# Squares that vanish on the high-spin state: the three half-filled orbitals of Fe(CH₃)O, taken as a quartet

Fe(CH₃)O, linear at the metal. Its heavy atoms lie along y. Bond lengths in Å: Fe–O 1.61. We keep 3 electrons in 3 localized ROHF/def2-SVP orbitals of the quartet, and freeze the other 40. Half filled in the mean field: 1 = dxy(Fe), 2 = dyz(Fe), 3 = d(Fe).

H = Σ h_pq E_pq + ½ Σ (pq|rs) (E_pq E_rs − δ_qr E_ps), where E_pq = a†_p↑ a_q↑ + a†_p↓ a_q↓. It is defined by these rounded integrals, in millihartree, with h_pq = h_qp and (pq|rs) = (qp|rs) = (rs|pq). Any others are zero.
h11 = −2304, h22 = −2303, h33 = −2337, h13 = 5
(11|11) = 893, (11|22) = 825, (11|33) = 843, (22|22) = 893, (22|33) = 843, (33|33) = 938
(12|12) = 34, (13|13) = 35, (23|23) = 35
(11|13) = −2, (22|13) = −2, (33|13) = −2

Proved bounds are rounded outwards. Means, estimates and other approximate numbers below are rounded one at a time, so a list of them can miss its exact total in the last digit, and one that shows as zero may just be small.

The determinant |↑↑↑⟩, with every spin up, is the only one with its spin, so it is an exact eigenstate. Its energy is E₀ = −2304 − 2303 − 2337 + 825 + 843 + 843 − 34 − 35 − 35 = −4537. Is it the lowest state of 3 electrons, and by how much? The aim is to decide that by writing H − E₀ as a sum of squares |A|² = A†A with nothing left over.

Diagonalizing in floating point finds no lower state, so try to prove that there is none.

## Which squares can appear

The squares must add up to zero in this state, so each A must annihilate it. Write E12 for E_pq with p = 1 and q = 2, n1 = E11 and T12 = E12 + E21. The state has no singlet pair to remove and no room to add one, so P_pp = a_p↓ a_p↑ and P_pq = a_q↓ a_p↑ + a_p↓ a_q↑ annihilate it, and so do their adjoints. No electron can move either, so E_pq − δ_pq annihilates it too. Operators that remove a triplet pair don't, so the repulsion of triplet pairs has to be disposed of in some other way. Between the pairs pq and rs it is (pr|qs) − (ps|qr), with the lower triangle
12: 791
13: 0, 808
23: 2, 0, 808

## Cancelling the triplet repulsion

Each electron has two partners, so for any symmetric matrix λ we may subtract λ(1) + λ(2) from the repulsion of every pair if we add 2 λ to h. With three orbitals, λ has just as many elements as the triplet matrix, and cancels it exactly. The diagonal needs λ_pp + λ_qq = (pp|qq) − (pq|pq), and the rest λ_pq = (pq|rr) − (pr|rq), where r is the third orbital:
λ11 = 395.5, λ22 = 395.5, λ33 = 412.5, λ13 = −2

What remains is H − E₀ = Σ M_xy P_x†P_y + f. Between the pairs pq and rs, M is half of (pr|qs) + (ps|qr) for the shifted repulsion:
P11: 102
P22: 34, 102
P33: 35, 35, 113
P12: 0, 0, 0, 34
P13: 0, 0, 0, 0, 35
P23: 0, 0, 0, 0, 0, 35
The one-electron part f vanishes in the high-spin state. With its highest level taken as zero, it is
f = 1 − n1 + T13

## Paying for the one-electron part

Let N_s = Σ |P_pp|² + ½ Σ_{p<q} |P_pq|² count the singlet pairs. It equals (3.75 − S(S + 1))/2 for total spin S, and so does the same sum for the adjoints. Call the margin of a matrix the largest γ for which its quadratic form is still a sum of squares after subtracting γ N_s. It is the lowest eigenvalue between normalized pairs, which we round down and check exactly. M has the margin 68, but f favours pairing the electrons in its lowest eigenvectors, and has to be paid for first.

The squares of the adjoints supply one-electron terms. For different p, q and r,
P_pp P_pp† − P_pp† P_pp = 1 − n_p
P_pq P_pq† − P_pq† P_pq = 2 − n_p − n_q
P_pq P_pp† − P_pp† P_pq = −E_pq
P_rq P_rp† − P_rp† P_rq = −E_pq
So look for a symmetric Q with Σ Q_xy (P_y P_x† − P_x† P_y) = f, up to a multiple of the fixed number of electrons. Then what remains is Σ Q_xy P_y P_x† + Σ (M − Q)_xy P_x†P_y. The simplest solution pays for each level with its own P_pp, and for each hop with the P_pp of the lower of its two orbitals:
Q(P11, P11) = 1, Q(P11, P13) = −1
Q has the margin −1 and M − Q has 67.1, so H − E₀ ≥ 66.1 N_s.

There are more unknowns than equations, so the other pairs can share the load. A numerical search for the largest total margin reaches about 68.0 (computed, not proved), and its rounded Q gains only 1.5 over the simplest solution, so we keep the simplest one.

## Result

So it is proved that the multiplet with S = 3/2 is the only ground state of this Hamiltonian, as Hund's first rule would suggest, with the energy −4537 exactly, and that every other spin lies above it by at least the amount in the table. Only these orbitals take part, and they were optimized for one spin, so this doesn't settle the molecule's own spin.
The last column comes from diagonalizing in floating point, and isn't part of the proof.

| S | N_s | lower bound on its energy minus E₀ | computed |
| --- | --- | --- | --- |
| 1/2 | 1.5 | 99.15 | 103.0 |

# The same method for the three half-filled orbitals of Fe(CH₃)O with its Fe–O bond stretched to 2.10 Å, taken as a quartet

Fe(CH₃)O, linear at the metal, with its Fe–O bond stretched from 1.61 to 2.10 Å. Its heavy atoms lie along y. We keep 3 electrons in 3 localized ROHF/def2-SVP orbitals of the quartet, and freeze the other 40. Half filled in the mean field: 1 = dxy(Fe), 2 = dyz(Fe), 3 = d(Fe).

H = Σ h_pq E_pq + ½ Σ (pq|rs) (E_pq E_rs − δ_qr E_ps), where E_pq = a†_p↑ a_q↑ + a†_p↓ a_q↓. It is defined by these rounded integrals, in millihartree, with h_pq = h_qp and (pq|rs) = (qp|rs) = (rs|pq). Any others are zero.
h11 = −2257, h22 = −2257, h33 = −2237
(11|11) = 919, (11|22) = 848, (11|33) = 845, (22|22) = 919, (22|33) = 845, (33|33) = 914
(12|12) = 36, (13|13) = 36, (23|23) = 36

The determinant |↑↑↑⟩, with every spin up, is the only one with its spin, so it is an exact eigenstate. Its energy is E₀ = −2257 − 2257 − 2237 + 848 + 845 + 845 − 36 − 36 − 36 = −4321. Is it the lowest state of 3 electrons, and by how much? The aim is to decide that by writing H − E₀ as a sum of squares |A|² = A†A with nothing left over.

Diagonalizing in floating point finds no lower state, so try to prove that there is none.

## Which squares can appear

The state has no singlet pair to remove and no room to add one, so P_pp = a_p↓ a_p↑ and P_pq = a_q↓ a_p↑ + a_p↓ a_q↑ annihilate it, and so do their adjoints. Operators that remove a triplet pair don't, so the repulsion of triplet pairs has to be disposed of in some other way. Between the pairs pq and rs it is (pr|qs) − (ps|qr), with the lower triangle
12: 812
13: 0, 809
23: 0, 0, 809

## Cancelling the triplet repulsion

Each electron has two partners, so for any symmetric matrix λ we may subtract λ(1) + λ(2) from the repulsion of every pair if we add 2 λ to h. The diagonal needs λ_pp + λ_qq = (pp|qq) − (pq|pq), and the rest λ_pq = (pq|rr) − (pr|rq), where r is the third orbital:
λ11 = 406, λ22 = 406, λ33 = 403

What remains is H − E₀ = Σ M_xy P_x†P_y + f. Between the pairs pq and rs, M is half of (pr|qs) + (ps|qr) for the shifted repulsion:
P11: 107
P22: 36, 107
P33: 36, 36, 108
P12: 0, 0, 0, 36
P13: 0, 0, 0, 0, 36
P23: 0, 0, 0, 0, 0, 36
The one-electron part f vanishes in the high-spin state. With its highest level taken as zero, it is
f = 28 − 14 n1 − 14 n2

## Paying for the one-electron part

Let N_s = Σ |P_pp|² + ½ Σ_{p<q} |P_pq|² count the singlet pairs. It equals (3.75 − S(S + 1))/2 for total spin S, and so does the same sum for the adjoints. M has the margin 71, but f favours pairing the electrons in its lowest eigenvectors, and has to be paid for first.

The simplest solution pays for each level with its own P_pp, and for each hop with the P_pp of the lower of its two orbitals:
Q(P11, P11) = 14, Q(P22, P22) = 14
Q has the margin 0 and M − Q has 57, so H − E₀ ≥ 57 N_s.

A numerical search for the largest total margin reaches about 68.9 (computed, not proved), and its rounded Q is
Q(P11, P11) = 23, Q(P22, P22) = 23, Q(P33, P33) = 11, Q(P12, P12) = 2, Q(P11, P22) = 21, Q(P11, P33) = 16, Q(P22, P33) = 16
Q has the margin −0.6 and M − Q has 68, so H − E₀ ≥ 67.4 N_s.

## Result

So it is proved that the multiplet with S = 3/2 is the only ground state of this Hamiltonian, as Hund's first rule would suggest, with the energy −4321 exactly, and that every other spin lies above it by at least the amount in the table. Only these orbitals take part, and they were optimized for one spin, so this doesn't settle the molecule's own spin.
The last column comes from diagonalizing in floating point, and isn't part of the proof.

| S | N_s | lower bound on its energy minus E₀ | computed |
| --- | --- | --- | --- |
| 1/2 | 1.5 | 101.1 | 104.7 |

# The same method for the three half-filled orbitals of Fe(CH₃)O with its Fe–O bond stretched to 2.85 Å, taken as a quartet

Fe(CH₃)O, linear at the metal, with its Fe–O bond stretched from 1.61 to 2.85 Å. Its heavy atoms lie along y. We keep 3 electrons in 3 localized ROHF/def2-SVP orbitals of the quartet, and freeze the other 40. Half filled in the mean field: 1 = dxy(Fe), 2 = dyz(Fe), 3 = d(Fe).

H = Σ h_pq E_pq + ½ Σ (pq|rs) (E_pq E_rs − δ_qr E_ps), where E_pq = a†_p↑ a_q↑ + a†_p↓ a_q↓. It is defined by these rounded integrals, in millihartree, with h_pq = h_qp and (pq|rs) = (qp|rs) = (rs|pq). Any others are zero.
h11 = −2094, h22 = −2094, h33 = −2082
(11|11) = 892, (11|22) = 823, (11|33) = 825, (22|22) = 892, (22|33) = 826, (33|33) = 897
(12|12) = 34, (13|13) = 34, (23|23) = 34
(22|13) = −1

The determinant |↑↑↑⟩, with every spin up, is the only one with its spin, so it is an exact eigenstate. Its energy is E₀ = −2094 − 2094 − 2082 + 823 + 825 + 826 − 34 − 34 − 34 = −3898. Is it the lowest state of 3 electrons, and by how much? The aim is to decide that by writing H − E₀ as a sum of squares |A|² = A†A with nothing left over.

Diagonalizing in floating point finds no lower state, so try to prove that there is none.

## Which squares can appear

The state has no singlet pair to remove and no room to add one, so P_pp = a_p↓ a_p↑ and P_pq = a_q↓ a_p↑ + a_p↓ a_q↑ annihilate it, and so do their adjoints. Operators that remove a triplet pair don't, so the repulsion of triplet pairs has to be disposed of in some other way. Between the pairs pq and rs it is (pr|qs) − (ps|qr), with the lower triangle
12: 789
13: 0, 791
23: 1, 0, 792

## Cancelling the triplet repulsion

Each electron has two partners, so for any symmetric matrix λ we may subtract λ(1) + λ(2) from the repulsion of every pair if we add 2 λ to h. The diagonal needs λ_pp + λ_qq = (pp|qq) − (pq|pq), and the rest λ_pq = (pq|rr) − (pr|rq), where r is the third orbital:
λ11 = 394, λ22 = 395, λ33 = 397, λ13 = −1

What remains is H − E₀ = Σ M_xy P_x†P_y + f. Between the pairs pq and rs, M is half of (pr|qs) + (ps|qr) for the shifted repulsion:
P11: 104
P22: 34, 102
P33: 34, 34, 103
P12: 0, 0, 0, 34
P13: 1, 0, 1, 0, 34
P23: 0, 0, 0, 0, 0, 34
The one-electron part f vanishes in the high-spin state. With its highest level taken as zero, it is
f = 34 − 18 n1 − 16 n2 − 2 T13

## Paying for the one-electron part

Let N_s = Σ |P_pp|² + ½ Σ_{p<q} |P_pq|² count the singlet pairs. It equals (3.75 − S(S + 1))/2 for total spin S, and so does the same sum for the adjoints. M has the margin 67, but f favours pairing the electrons in its lowest eigenvectors, and has to be paid for first.

The simplest solution pays for each level with its own P_pp, and for each hop with the P_pp of the lower of its two orbitals:
Q(P11, P11) = 18, Q(P22, P22) = 16, Q(P11, P13) = 2
Q has the margin −0.5 and M − Q has 51.9, so H − E₀ ≥ 51.4 N_s.

A numerical search for the largest total margin reaches about 64.8 (computed, not proved), and its rounded Q is
Q(P11, P11) = 27, Q(P22, P22) = 25, Q(P33, P33) = 11, Q(P12, P12) = 2, Q(P11, P22) = 21, Q(P11, P33) = 15, Q(P11, P13) = 2, Q(P22, P33) = 15
Q has the margin −1 and M − Q has 63.2, so H − E₀ ≥ 62.2 N_s.

## Result

So it is proved that the multiplet with S = 3/2 is the only ground state of this Hamiltonian, as Hund's first rule would suggest, with the energy −3898 exactly, and that every other spin lies above it by at least the amount in the table. Only these orbitals take part, and they were optimized for one spin, so this doesn't settle the molecule's own spin.
The last column comes from diagonalizing in floating point, and isn't part of the proof.

| S | N_s | lower bound on its energy minus E₀ | computed |
| --- | --- | --- | --- |
| 1/2 | 1.5 | 93.3 | 98.4 |

# The same method for the three half-filled orbitals of CaSi⁻ at 2.23 Å, taken as a quartet

CaSi⁻, with its nuclei 2.23 Å apart along z. We keep 3 electrons in 3 localized ROHF/def2-TZVP orbitals of the quartet, and freeze the other 32. Half filled in the mean field: 1 = pz(Si), 2 = px(Si), 3 = py(Si).

H = Σ h_pq E_pq + ½ Σ (pq|rs) (E_pq E_rs − δ_qr E_ps), where E_pq = a†_p↑ a_q↑ + a†_p↓ a_q↓. It is defined by these rounded integrals, in millihartree, with h_pq = h_qp and (pq|rs) = (qp|rs) = (rs|pq). Any others are zero.
h11 = −695, h22 = −724, h33 = −724
(11|11) = 331, (11|22) = 297, (11|33) = 297, (22|22) = 334, (22|33) = 299, (33|33) = 334
(12|12) = 18, (13|13) = 18, (23|23) = 18

The determinant |↑↑↑⟩, with every spin up, is the only one with its spin, so it is an exact eigenstate. Its energy is E₀ = −695 − 724 − 724 + 297 + 297 + 299 − 18 − 18 − 18 = −1304. Is it the lowest state of 3 electrons, and by how much? The aim is to decide that by writing H − E₀ as a sum of squares |A|² = A†A with nothing left over.

Diagonalizing in floating point finds no lower state, so try to prove that there is none.

## Which squares can appear

The state has no singlet pair to remove and no room to add one, so P_pp = a_p↓ a_p↑ and P_pq = a_q↓ a_p↑ + a_p↓ a_q↑ annihilate it, and so do their adjoints. Operators that remove a triplet pair don't, so the repulsion of triplet pairs has to be disposed of in some other way. Between the pairs pq and rs it is (pr|qs) − (ps|qr), with the lower triangle
12: 279
13: 0, 279
23: 0, 0, 281

## Cancelling the triplet repulsion

Each electron has two partners, so for any symmetric matrix λ we may subtract λ(1) + λ(2) from the repulsion of every pair if we add 2 λ to h. The diagonal needs λ_pp + λ_qq = (pp|qq) − (pq|pq), and the rest λ_pq = (pq|rr) − (pr|rq), where r is the third orbital:
λ11 = 138.5, λ22 = 140.5, λ33 = 140.5

What remains is H − E₀ = Σ M_xy P_x†P_y + f. Between the pairs pq and rs, M is half of (pr|qs) + (ps|qr) for the shifted repulsion:
P11: 54
P22: 18, 53
P33: 18, 18, 53
P12: 0, 0, 0, 18
P13: 0, 0, 0, 0, 18
P23: 0, 0, 0, 0, 0, 18
The one-electron part f vanishes in the high-spin state. With its highest level taken as zero, it is
f = 50 − 25 n2 − 25 n3

## Paying for the one-electron part

Let N_s = Σ |P_pp|² + ½ Σ_{p<q} |P_pq|² count the singlet pairs. It equals (3.75 − S(S + 1))/2 for total spin S, and so does the same sum for the adjoints. M has the margin 35, but f favours pairing the electrons in its lowest eigenvectors, and has to be paid for first.

The simplest solution pays for each level with its own P_pp, and for each hop with the P_pp of the lower of its two orbitals:
Q(P22, P22) = 25, Q(P33, P33) = 25
Q has the margin 0 and M − Q has 10, so H − E₀ ≥ 10 N_s.

A numerical search for the largest total margin reaches about 25.7 (computed, not proved), and its rounded Q is
Q(P11, P11) = 3, Q(P22, P22) = 23, Q(P33, P33) = 23, Q(P23, P23) = 5, Q(P11, P22) = 7, Q(P11, P33) = 7, Q(P22, P33) = 14
Q has the margin 0 and M − Q has 24.7, so H − E₀ ≥ 24.7 N_s.

## Result

So it is proved that the multiplet with S = 3/2 is the only ground state of this Hamiltonian, as Hund's first rule would suggest, with the energy −1304 exactly, and that every other spin lies above it by at least the amount in the table. Only these orbitals take part, and they were optimized for one spin, so this doesn't settle the molecule's own spin.
The last column comes from diagonalizing in floating point, and isn't part of the proof.

| S | N_s | lower bound on its energy minus E₀ | computed |
| --- | --- | --- | --- |
| 1/2 | 1.5 | 37.05 | 40.3 |

# The same method for the three half-filled orbitals of CaSi⁻ at 3.45 Å, taken as a quartet

CaSi⁻, with its nuclei 3.45 Å apart along z. We keep 3 electrons in 3 localized ROHF/def2-TZVP orbitals of the quartet, and freeze the other 32. Half filled in the mean field: 1 = σ(Ca–Si), 2 = px(Si), 3 = py(Si).

H = Σ h_pq E_pq + ½ Σ (pq|rs) (E_pq E_rs − δ_qr E_ps), where E_pq = a†_p↑ a_q↑ + a†_p↓ a_q↓. It is defined by these rounded integrals, in millihartree, with h_pq = h_qp and (pq|rs) = (qp|rs) = (rs|pq). Any others are zero.
h11 = −641, h22 = −637, h33 = −637
(11|11) = 309, (11|22) = 279, (11|33) = 279, (22|22) = 317, (22|33) = 283, (33|33) = 317
(12|12) = 17, (13|13) = 17, (23|23) = 17

The determinant |↑↑↑⟩, with every spin up, is the only one with its spin, so it is an exact eigenstate. Its energy is E₀ = −641 − 637 − 637 + 279 + 279 + 283 − 17 − 17 − 17 = −1125. Is it the lowest state of 3 electrons, and by how much? The aim is to decide that by writing H − E₀ as a sum of squares |A|² = A†A with nothing left over.

Diagonalizing in floating point finds no lower state, so try to prove that there is none.

## Which squares can appear

The state has no singlet pair to remove and no room to add one, so P_pp = a_p↓ a_p↑ and P_pq = a_q↓ a_p↑ + a_p↓ a_q↑ annihilate it, and so do their adjoints. Operators that remove a triplet pair don't, so the repulsion of triplet pairs has to be disposed of in some other way. Between the pairs pq and rs it is (pr|qs) − (ps|qr), with the lower triangle
12: 262
13: 0, 262
23: 0, 0, 266

## Cancelling the triplet repulsion

Each electron has two partners, so for any symmetric matrix λ we may subtract λ(1) + λ(2) from the repulsion of every pair if we add 2 λ to h. The diagonal needs λ_pp + λ_qq = (pp|qq) − (pq|pq), and the rest λ_pq = (pq|rr) − (pr|rq), where r is the third orbital:
λ11 = 129, λ22 = 133, λ33 = 133

What remains is H − E₀ = Σ M_xy P_x†P_y + f. Between the pairs pq and rs, M is half of (pr|qs) + (ps|qr) for the shifted repulsion:
P11: 51
P22: 17, 51
P33: 17, 17, 51
P12: 0, 0, 0, 17
P13: 0, 0, 0, 0, 17
P23: 0, 0, 0, 0, 0, 17
The one-electron part f vanishes in the high-spin state. With its highest level taken as zero, it is
f = 12 − 12 n1

## Paying for the one-electron part

Let N_s = Σ |P_pp|² + ½ Σ_{p<q} |P_pq|² count the singlet pairs. It equals (3.75 − S(S + 1))/2 for total spin S, and so does the same sum for the adjoints. M has the margin 34, but f favours pairing the electrons in its lowest eigenvectors, and has to be paid for first.

The simplest solution pays for each level with its own P_pp, and for each hop with the P_pp of the lower of its two orbitals:
Q(P11, P11) = 12
Q has the margin 0 and M − Q has 25.4, so H − E₀ ≥ 25.4 N_s.

A numerical search for the largest total margin reaches about 30.7 (computed, not proved), and its rounded Q is
Q(P11, P11) = 16, Q(P22, P22) = 6, Q(P33, P33) = 6, Q(P12, P12) = 2, Q(P13, P13) = 2, Q(P11, P22) = 9, Q(P11, P33) = 9, Q(P22, P33) = 5
Q has the margin 0 and M − Q has 30, so H − E₀ ≥ 30 N_s.

## Result

So it is proved that the multiplet with S = 3/2 is the only ground state of this Hamiltonian, as Hund's first rule would suggest, with the energy −1125 exactly, and that every other spin lies above it by at least the amount in the table. Only these orbitals take part, and they were optimized for one spin, so this doesn't settle the molecule's own spin.
The last column comes from diagonalizing in floating point, and isn't part of the proof.

| S | N_s | lower bound on its energy minus E₀ | computed |
| --- | --- | --- | --- |
| 1/2 | 1.5 | 45 | 47.2 |

# The same method for the three half-filled orbitals of CaSi⁻ at 4.85 Å, taken as a quartet

CaSi⁻, with its nuclei 4.85 Å apart along z. We keep 3 electrons in 3 localized ROHF/def2-TZVP orbitals of the quartet, and freeze the other 32. Half filled in the mean field: 1 = pz(Si), 2 = px(Si), 3 = py(Si).

H = Σ h_pq E_pq + ½ Σ (pq|rs) (E_pq E_rs − δ_qr E_ps), where E_pq = a†_p↑ a_q↑ + a†_p↓ a_q↓. It is defined by these rounded integrals, in millihartree, with h_pq = h_qp and (pq|rs) = (qp|rs) = (rs|pq). Any others are zero.
h11 = −593, h22 = −606, h33 = −606
(11|11) = 298, (11|22) = 275, (11|33) = 275, (22|22) = 320, (22|33) = 285, (33|33) = 320
(12|12) = 17, (13|13) = 17, (23|23) = 18

The determinant |↑↑↑⟩, with every spin up, is the only one with its spin, so it is an exact eigenstate. Its energy is E₀ = −593 − 606 − 606 + 275 + 275 + 285 − 17 − 17 − 18 = −1022. Is it the lowest state of 3 electrons, and by how much? The aim is to decide that by writing H − E₀ as a sum of squares |A|² = A†A with nothing left over.

Diagonalizing in floating point finds no lower state, so try to prove that there is none.

## Which squares can appear

The state has no singlet pair to remove and no room to add one, so P_pp = a_p↓ a_p↑ and P_pq = a_q↓ a_p↑ + a_p↓ a_q↑ annihilate it, and so do their adjoints. Operators that remove a triplet pair don't, so the repulsion of triplet pairs has to be disposed of in some other way. Between the pairs pq and rs it is (pr|qs) − (ps|qr), with the lower triangle
12: 258
13: 0, 258
23: 0, 0, 267

## Cancelling the triplet repulsion

Each electron has two partners, so for any symmetric matrix λ we may subtract λ(1) + λ(2) from the repulsion of every pair if we add 2 λ to h. The diagonal needs λ_pp + λ_qq = (pp|qq) − (pq|pq), and the rest λ_pq = (pq|rr) − (pr|rq), where r is the third orbital:
λ11 = 124.5, λ22 = 133.5, λ33 = 133.5

What remains is H − E₀ = Σ M_xy P_x†P_y + f. Between the pairs pq and rs, M is half of (pr|qs) + (ps|qr) for the shifted repulsion:
P11: 49
P22: 17, 53
P33: 17, 18, 53
P12: 0, 0, 0, 17
P13: 0, 0, 0, 0, 17
P23: 0, 0, 0, 0, 0, 18
The one-electron part f vanishes in the high-spin state. With its highest level taken as zero, it is
f = 5 − 5 n1

## Paying for the one-electron part

Let N_s = Σ |P_pp|² + ½ Σ_{p<q} |P_pq|² count the singlet pairs. It equals (3.75 − S(S + 1))/2 for total spin S, and so does the same sum for the adjoints. M has the margin 33.5, but f favours pairing the electrons in its lowest eigenvectors, and has to be paid for first.

The simplest solution pays for each level with its own P_pp, and for each hop with the P_pp of the lower of its two orbitals:
Q(P11, P11) = 5
Q has the margin 0 and M − Q has 29.9, so H − E₀ ≥ 29.9 N_s.

A numerical search for the largest total margin reaches about 32.5 (computed, not proved), and its rounded Q is
Q(P11, P11) = 8, Q(P22, P22) = 4, Q(P33, P33) = 4, Q(P12, P12) = 1, Q(P13, P13) = 1, Q(P11, P22) = 6, Q(P11, P33) = 6, Q(P22, P33) = 4
Q has the margin −0.5 and M − Q has 32, so H − E₀ ≥ 31.5 N_s.

## Result

So it is proved that the multiplet with S = 3/2 is the only ground state of this Hamiltonian, as Hund's first rule would suggest, with the energy −1022 exactly, and that every other spin lies above it by at least the amount in the table. Only these orbitals take part, and they were optimized for one spin, so this doesn't settle the molecule's own spin.
The last column comes from diagonalizing in floating point, and isn't part of the proof.

| S | N_s | lower bound on its energy minus E₀ | computed |
| --- | --- | --- | --- |
| 1/2 | 1.5 | 47.25 | 49.9 |